A stack of three layers of electrons and holes

Fermions with the Coulomb interaction fill parallel planes, each with density 1/(πr_s²) and a neutralizing background in that plane, with no tunnelling. In Hartree units, we bound the ground-state energy per particle, ε, for d = 6, 20 and 40.

Layer | Height z | Charge | r_s | Flavours | Principal masses
1 | 0 | −1 | 30 | 2 | 5, 10
2 | d | −1 | 30 | 2 | 1, 2
3 | 2d | 1 | 20 | 6 | 2, 4

Bounds on ε are rounded outwards (lower ones down, upper ones up). Gaps and the trial's gain come from the printed numbers.

A layer with ν flavours has kinetic energy at least t = 1/(ν m r_s²), and its Fermi sea has the exchange energy −8/(3π√ν r_s), with m the masses' geometric mean and exchange reduced by the ellipse. From above, each layer is independently a sea, a polarized sea or a crystal (a polarized determinant of Gaussians on a triangular lattice). Let x be its share of the particles.

Layer | Share x | t | Exchange | Best state | Kinetic | Potential
1 | 4/17 | 0.0000786 | −0.0199 | crystal | 0.00104 | −0.03577
2 | 4/17 | 0.000393 | −0.0199 | crystal | 0.00273 | −0.03470
3 | 9/17 | 0.000147 | −0.0172 | crystal | 0.00307 | −0.05204
So Σxt = 0.00019 and ε ≤ −0.0416.

From below (Onsager, Lieb–Narnhofer), smear each charge of layer i, and its background, over a ball of radius Rᵢ, and let zᵢⱼ be the layers' distances. By Newton's theorem that can only lower repulsion, and leaves attraction alone if Rᵢ + Rⱼ ≤ zᵢⱼ. The smeared energy is positive, once the self-energies 3x/(5R) are added. A sheet's potential is −2πn|z|, so unsmearing the backgrounds costs xᵢ⟨|zᵢⱼ + h − h′| − zᵢⱼ⟩/r_s,j² for each ordered pair of layers, h and h′ being heights in their balls. Within a layer that's 18xR/(35r_s²). For hollow shells 3/5 and 18/35 become 1/2 and 2/3.

d = 6 | 1 | 2 | 3
R | 8.5 | 2.5 | 3.5
R/r_s | 0.28 | 0.083 | 0.18
self-energy | 0.01661 | 0.05647 | 0.09076
own background | 0.00114 | 0.00034 | 0.00238
Opposite charges about touch for 1–3 (8.5 + 3.5 ≤ 12) and 2–3 (2.5 + 3.5 ≤ 6). The overlap 1–2 (8.5 + 2.5 > 6) costs 0.00008. So ε ≥ 0.00019 − 0.16384 − 0.00386 − 0.00008, which certifies −0.1676.

d = 20 | 1 | 2 | 3
R | 27.7 | 8.6 | 11.4
R/r_s | 0.92 | 0.29 | 0.57
self-energy | 0.00510 | 0.01642 | 0.02786
own background | 0.00372 | 0.00116 | 0.00776
Opposite charges about touch for 1–3 (27.7 + 11.4 ≤ 40) and 2–3 (8.6 + 11.4 ≤ 20). The overlap 1–2 (27.7 + 8.6 > 20) costs 0.00024. So ε ≥ 0.00019 − 0.04938 − 0.01264 − 0.00024, which certifies −0.0621.

d = 40 | 1 | 2 | 3
R | 31.9 | 20.9 | 19.1
R/r_s | 1.1 | 0.70 | 0.96
self-energy | 0.00443 | 0.00675 | 0.01663
own background | 0.00429 | 0.00281 | 0.01300
Opposite charges about touch for 2–3 (20.9 + 19.1 ≤ 40). The overlap 1–2 (31.9 + 20.9 > 40) costs 0.00001. So ε ≥ 0.00019 − 0.02781 − 0.02010 − 0.00001, which certifies −0.0478.

ε ≥ | d = 6 | d = 20 | d = 40
equal shells | −0.1702 (R = 3) | −0.0622 (R = 10) | −0.0495 (R = 20)
unequal shells | −0.1417 | −0.0577 | −0.0487
unequal balls | −0.1676 | −0.0621 | −0.0478
best gap/0.0418, the trial's gain over Σxt | 239% | 39% | 15%